A sum of squares for free fermions on a bow tie

The c are fermion operators, and n = c†c. There are N particles. Enclose the lowest eigenvalue E₀ of
  (a) H = (2c†₁c₂ + c†₁c₃ + c†₂c₃ + c†₃c₄ + c†₃c₅ + 2c†₄c₅ + h.c.); N = 3
  (b) H = 2n₃ − (c†₁c₂ + 2c†₁c₃ + 2c†₂c₃ + 2c†₃c₄ + 2c†₃c₅ − 2c†₄c₅ + h.c.); N = 3

Bounds are rounded outwards (lower ones down, upper ones up). Unless stated otherwise, percentages come from the rounded numbers as printed.

(a) The aim is to write the energy as a constant plus squares A†A, whose means cannot be negative. H is unchanged by complex conjugation and the site permutations (1 4 2 5) and (1 2). Average the ground state over the group that these generate, and write ≃ between operators that then have equal means. Then H ≃ 8c†₁c₂ + 8c†₁c₃. Take
  A₁ = 8c₁ + 8c₂ + 5c₃
    A₁†A₁ = 64n₁ + 64n₂ + 25n₃ + (64c†₁c₂ + 40c†₁c₃ + 40c†₂c₃ + h.c.) ≃ 128n₁ + 25n₃ + 128c†₁c₂ + 160c†₁c₃
  A₂ = c†₄ − c†₅
    A₂†A₂ = 2 − n₄ − n₅ + (c†₄c₅ + h.c.) ≃ 2 − 2n₁ + 2c†₁c₂
  (Σn − 3) ≃ −3 + 4n₁ + n₃, whose mean is 0
Let W = A₁†A₁ + 16A₂†A₂ − 24(Σn − 3), and compare it with the energy term by term:
operator | coefficient in W | in 20H
c†₁c₂ | 128 + 16·2 = 160 | 160
c†₁c₃ | 160 | 160
n₁ | 128 + 16·(−2) − 24·4 = 0 | 0
n₃ | 25 − 24 = 1 | 0
1 | 16·2 − 24·(−3) = 104 | 0
So 20H ≃ W − 104 − n₃. As ⟨W⟩ ≥ 0 and products of n's have means in [0, 1] and the other terms in [−½, ½], E₀ ≥ (−104 − 1)/20 = −21/4 = −5.25.

For an upper bound, take the state (unnormalized; a ket lists its sites' occupations, and its own creation operators stand in the order of those sites):
  2|11010⟩ − 2|11001⟩ − 3|10110⟩ + 3|10101⟩ − 2|10011⟩ + 3|01110⟩ − 3|01101⟩ + 2|01011⟩ on sites 1, 2, 3, 4 and 5, with ⟨c†₁c₂⟩ = ⟨c†₄c₅⟩ = −11/26, ⟨c†₁c₃⟩ = ⟨c†₂c₃⟩ = ⟨c†₃c₄⟩ = ⟨c†₃c₅⟩ = −3/13
This gives 8·(−11/26) + 8·(−3/13) = −68/13 from the hopping. So ⟨H⟩ = −68/13 ≤ −5.2307.

Hence −5.25 ≤ E₀ ≤ −5.2307, a gap of 0.37% of the energy that the trial state gains by hopping (5.231). Numerically (uncertified) E₀ ≈ −5.2361, so the lower bound has 72% of the slack. Of the unrounded lower bound's slack in the ground state, in shares rounded to add up, the squares in turn hold 1%, 0%, and the leftover terms 99%.

(b) H is unchanged by complex conjugation and the site permutations (1 2) and (4 5). Average the ground state over the group that these generate, and write ≃ between operators that then have equal means. Then H ≃ 2n₃ − 2c†₁c₂ − 8c†₁c₃ − 8c†₃c₄ + 4c†₄c₅. Take
  A₁ = 2c₁ + 2c₂ − 7c₃ + 4c₄ + 4c₅
    A₁†A₁ = 4n₁ + 4n₂ + 49n₃ + 16n₄ + 16n₅ + (4c†₁c₂ − 14c†₁c₃ + 8c†₁c₄ + 8c†₁c₅ − 14c†₂c₃ + 8c†₂c₄ + 8c†₂c₅ − 28c†₃c₄ − 28c†₃c₅ + 16c†₄c₅ + h.c.) ≃ 8n₁ + 49n₃ + 32n₄ + 8c†₁c₂ − 56c†₁c₃ + 64c†₁c₄ − 112c†₃c₄ + 32c†₄c₅
  A₂ = 3c†₁ + 3c†₂ + 3c†₃ + 2c†₅
    A₂†A₂ = 31 − 9n₁ − 9n₂ − 9n₃ − 4n₅ − (9c†₁c₂ + 9c†₁c₃ + 6c†₁c₅ + 9c†₂c₃ + 6c†₂c₅ + 6c†₃c₅ + h.c.) ≃ 31 − 18n₁ − 9n₃ − 4n₄ − 18c†₁c₂ − 36c†₁c₃ − 24c†₁c₄ − 12c†₃c₄
  A₃ = 2c†₃ + 6c†₄ − 3c†₅
    A₃†A₃ = 49 − 4n₃ − 36n₄ − 9n₅ − (12c†₃c₄ − 6c†₃c₅ − 18c†₄c₅ + h.c.) ≃ 49 − 4n₃ − 45n₄ − 12c†₃c₄ + 36c†₄c₅
  (Σn − 3) ≃ −3 + 2n₁ + n₃ + 2n₄, whose mean is 0
Let W = 3A₁†A₁ + 8A₂†A₂ + 4A₃†A₃ + 60(Σn − 3):
operator | in W | in 60H
c†₁c₂ | 3·8 + 8·(−18) = −120 | −120
c†₁c₃ | 3·(−56) + 8·(−36) = −456 | −480
c†₃c₄ | 3·(−112) + 8·(−12) + 4·(−12) = −480 | −480
c†₄c₅ | 3·32 + 4·36 = 240 | 240
n₃ | 3·49 + 8·(−9) + 4·(−4) + 60 = 119 | 120
n₁ | 3·8 + 8·(−18) + 60·2 = 0 | 0
c†₁c₄ | 3·64 + 8·(−24) = 0 | 0
n₄ | 3·32 + 8·(−4) + 4·(−45) + 60·2 = 4 | 0
1 | 8·31 + 4·49 + 60·(−3) = 264 | 0
So 60H ≃ W − 264 + n₃ − 4n₄ − 24c†₁c₃. Thus E₀ ≥ (−264 − 4 − 12)/60 = −14/3 ≥ −4.6667.

For an upper bound, take the state:
  3|10110⟩ − 3|10101⟩ − 5|10011⟩ + 3|01110⟩ − 3|01101⟩ − 5|01011⟩ − 3|00111⟩ on sites 1, 2, 3, 4 and 5, with ⟨c†₁c₂⟩ = 43/95, ⟨c†₁c₃⟩ = ⟨c†₂c₃⟩ = 3/19, ⟨c†₃c₄⟩ = ⟨c†₃c₅⟩ = 6/19, ⟨c†₄c₅⟩ = −18/95, ⟨n₃⟩ = 9/19
This gives −2·(43/95) − 8·(3/19) − 8·(6/19) + 4·(−18/95) = −518/95 from the hopping and 2·(9/19) = 18/19 from the site terms. So ⟨H⟩ = −428/95 ≤ −4.5052.

Hence −4.6667 ≤ E₀ ≤ −4.5052, a gap of 3.0% of the energy that the trial state gains by hopping (5.453). Numerically E₀ ≈ −4.5090, so the lower bound has 98% of the slack. The squares hold 1%, under 1%, 2%, and the leftover terms 97%.